Delsarte–Yudin bounds for 124 axes on ℝP⁶ with the Gaussian core exp(−5r²)

N = 124 undirected axes in ℝ⁷ act as classical particles. Two at an angle θ have the distance r = sin θ. The energy E sums exp(−5r²) over all 7626 pairs, and E₀ is its minimum.

Bounds are rounded outwards (lower ones down, upper ones up). Gaps come from the printed bounds, and shares of the gap are rounded so that they add up.

With t = cos²θ, a pair has f(t) = exp(5t − 5). The zonal polynomials of ℝP⁶ are P₁ = (7t − 1)/6, P₂ = (33t² − 18t + 1)/16, P₃ = (143t³ − 143t² + 33t − 1)/32, P₄ = (4199t⁴ − 6188t³ + 2730t² − 364t + 7)/384, … By the addition theorem, each structure factor S_k = 1 + (1/62) Σ_pairs P_k(t) is a sum of squares. For h = Σ c_k P_k,
E = 7688 c₀ − 62 h(1) + Σ_pairs (f − h) + 62 Σ_(k≥1) c_k S_k,
so E₀ ≥ 7688 c₀ − 62 h(1) if h ≤ f and c₁, c₂, … ≥ 0.

Where should h touch f? The uniform moments are ⟨t^j⟩ = 1/7, 1/21, 5/231, 5/429, … If S₁ to S_m vanished, a particle's 123 partners would have Σ t^j = 124⟨t^j⟩ − 1 = 117/7, 103/21, 389/231, 191/429, … up to j = m. Rule m, the Gauss or Radau quadrature for these sums, puts w partners at each root t of a polynomial. As f's derivatives are nonnegative, its Hermite interpolant there is an h ≤ f. Each has c_k ≥ 0, and proves E₀ ≥ 62 Σ w f. The last column is the rule's own 1 + Σ w P_(m+1)(t), which no real configuration can make negative. All entries are calculated from the unrounded t and w.
m | polynomial | t (w) | f(t) | lower bound | S_(m+1)
1 | 287t − 39 | 0.136 (123) | 0.01329 | 101.3 | −5.4
2 | t(351t − 103) | 0 (66.04), 0.293 (56.96) | 0.006738, 0.02922 | 130.79 | −1.1
3 | 396t² − 153t + 5 | 0.036 (83.92), 0.350 (39.08) | 0.008068, 0.03884 | 136.074 | 1.6
At m = 4, the rule has a root outside (0, 1). Rule 3 has S₅ = 1.7, S₆ = −0.16, S₇ = 1.7, S₈ = 0.82, S₉ = 1.0.

For an explicit h of degree 3, round the nodes to 0.05, 0.05, 0.35, 0.35 (doubled where h is tangent). Calculated unrounded and shown to 7 decimals, f's divided differences are
order 0: 0.0086517, 0.0086517, 0.0387742, 0.0387742
order 1: 0.0432585, 0.1004084, 0.193871
order 2: 0.1904997, 0.3115422
order 3: 0.4034752
h = 0.0086517 + 0.0432585(t − 0.05) + 0.1904997(t − 0.05)² + 0.4034752(t − 0.05)²(t − 0.35)
= 0.006612 + 0.0393388t + 0.0089358t² + 0.4034752t³
= 0.0213906 + 0.1467263 P₁ + 0.1999568 P₂ + 0.0902881 P₃.
Here f − h = (t − 0.05)²(t − 0.35)² f⁽⁴⁾(ξ)/24 ≥ 0, h(1) = 0.4583618 and E₀ ≥ 136.03.

Rule 3 violates S₆ ≥ 0. Linear programs go further, with h ≤ f proved in interval arithmetic.
degree | k > 3 held at S_k ≈ 0 | nearest shells t (w) with w ≥ 0.01, uncertified | lower bound | next S_k ≤ −0.002 (k ≤ 16) | seconds
6 | 6 | 0 (13.89), 0.045 (70.8), 0.352 (38.31) | 136.145 | – | 0.04

The best of 565 numerical descents has, numerically, 124 inequivalent sites, with t from 0 to 0.507. Its verified energy gives 136.145 ≤ E₀ ≤ 137.017. Random positions average 176.12, so the correlation energy (the amount that the upper bound saves) is 39.10. Relative to the correlation energy, the gap is 91% at degree 1, 16% at 2, 2.4% at 3 and 2.2% at 6.

Of the remaining gap of 0.872, Σ (f − h) supplies 49.9% (all shares are uncertified, and from unrounded values). Here the trial's pairs are assigned to the relaxed optimum's nearest shell in t:
r | partners, relaxed | partners, trial | share of gap
0.805 | 38.3 | 38.06 | 41.2%
0.977 | 70.8 | 43.9 | 8.4%
1.000 | 13.9 | 41.03 | 0.3%
The S_k supply 50.1%. Forbidding P_k at degree 6 adds the last column to the relative gap. A 0 means zero within the solvers' tolerance.
k | c_k | relaxed S_k | trial S_k | share of gap | loss
1 | 0.147 | 0 | 7.3×10⁻⁵ | 0.1% | 199%
2 | 0.202 | 0 | 0.00084 | 1.2% | 82%
3 | 0.0915 | 0 | 0.017 | 10.8% | 11%
4 | 0 | 1.6 | 1.8 | 0% | 0
5 | 0 | 1.6 | 0.99 | 0% | 0
6 | 0.00720 | 0 | 0.74 | 38.0% | 0.18%

No slack term can exceed the gap, so a ground state has S₁ ≤ 0.872/(62c₁) ≤ 0.096.